Ground state of 19 particles with the Yukawa repulsion exp(−r)/r in a 2D harmonic trap

19 identical classical particles move in 2 dimensions, each with the energy U = ρ²/2 at distance ρ from the centre. Each of the 171 pairs adds v = exp(−r)/r, with r the straight-line distance. Enclose the lowest energy E₀ over all configurations.

Bounds are rounded outwards (lower ones down, upper ones up). Gaps come from the printed bounds, and shares of the gap are rounded so that they add up.

The tangent in r² at r = 1.99 gives v ≥ 0.17138 − 0.025932r² (rounded outwards). As Σ_pairs r² ≤ 19 Σρ², each particle is left with U − 0.492708ρ² ≥ 0, and E₀ ≥ 29.3. A regular 19-gon at ρ = 1.73 has the distances 0.569, 1.123, 1.647, 2.125, 2.546, 2.897, 3.169, 3.354, 3.448. Unrounded, they give v = 0.994, 0.289, 0.117, 0.0562, 0.0308, 0.0191, 0.0133, 0.0104, 0.00922, with U = 1.4965, so E₀ ≤ 57.7.

The best of 600 numerical descents (one mirror line), with its particles grouped by ρ, and with distances and energies from the unrounded positions:
particles | ρ | azimuths φ (°) | nearest r | ΣU | Σv within
1 | 0.0004 | – | 1.006 | 8×10⁻⁸ | 0
7 | 1.01 to 1.03 | 21 73 124 176 227 278 330 | 0.881 | 3.6204 | 4.6643
11 | 1.92 to 1.98 | 0 33 65 98 131 163 197 229 262 295 327 | 0.96 to 1.09 | 20.8454 | 4.3298
Pairs between rows add 2.4897 (1 with 2), 0.8073 (1 with 3), 8.8304 (2 with 3). The total, verified and rounded up, gives E₀ ≤ 45.588.

Let K(x, x′) = Σ_m K_m(ρ, ρ′) cos m(φ − φ′). If each K_m is a positive semidefinite form in a few functions of ρ, then Σ_ij K, with i = j included, is a sum of squares. Subtracting it and sharing the one-body terms among the pairs gives E₀ ≥ 171 min [v − 2K(x, x′) + W(x) + W(x′)] with W = [U − K(x, x)]/18. With functions adapted to the trial configuration above, a semidefinite program picks K at sampled positions, and the minimum is then bounded rigorously on small cells, and far out by the growth of U. Its dual, the relaxed optimum, is a pair distribution that no configuration need have. The table gives its (uncertified) particle count and mean ρ in zones cut midway between the rows above. Gaps are relative to 19a|v′(a)| = 14.7, with a = 0.967 the median nearest distance.
functions for m = 0, 1, … | relaxed optimum | lower bound | gap | seconds
3 2 1 1 | 0.44 at 0.19, 12.24 at 1.13, 6.32 at 1.96 | 38.40 | 49% | 4.4
4 3 2 2 1 1 | 1.04 at 0.09, 5.35 at 1.05, 12.61 at 1.73 | 42.97 | 18% | 4.9
5 4 3 3 3 2 2 1 1 1 | 0.59 at 0.37, 6.49 at 0.9, 11.92 at 1.88 | 45.077 | 3.5% | 6.2
7 6 5 5 4 4 3 3 3 2 2 1 1 1 1 | 1.1 at 0.1, 6.65 at 1.01, 11.25 at 1.93 | 45.535 | 0.36% | 9.6
10 8 7 7 7 6 6 5 5 4 4 3 3 3 2 2 2 1 1 1 | 1 at 0.01, 6.63 at 1, 11.37 at 1.93 | 45.551 | 0.25% | 17

A harmonic costs nothing on a thin ring where its own sum vanishes. On the trial's largest row, the unrounded angles give Σ_ij cos m(φ − φ′) = 8×10⁻⁸, 6×10⁻⁹, 5×10⁻⁶, 0.02, 0, 8×10⁻⁹, 0.07, 0.0001, 1×10⁻⁷, 6×10⁻⁶, 120.64, 2×10⁻⁵, 3×10⁻⁷, 4×10⁻⁸ for m = 1 to 14. Of the best kernel's gap of 0.037 (with shares from unrounded values), 25% is the trial's Σ_ij K, led by m = 0 (18%) and m = 7 (4%). Passing from sampled positions to whole cells loses 42%, and the rest is pairs above the minimum.

The number n of particles with ρ < 1.5 is 8 in the trial and 7.63 in the best kernel's relaxed optimum. Once n is fixed, pairs with two, one or no particles there can have separate minima. For n = 8 a new kernel gives 28 × 0.268884 + 88 × 0.267078 + 55 × 0.264196 ≥ 45.562. One more kernel is made for n = 0 to 7 together and one for n = 9 to 19 together (49 s in all), and each n takes the best bound from any kernel, the earlier ones included:
n | E, at least
0 to 5 | 45.796
6 | 45.692
7 | 45.585
8 | 45.562
9 | 45.620
10 | 45.685
11 to 19 | 45.749
Bounds above 45.588 rule out all but n = 7 and 8 for a ground state. In all, 45.562 ≤ E₀ ≤ 45.588, a gap of 0.18% against the tangent's 111%.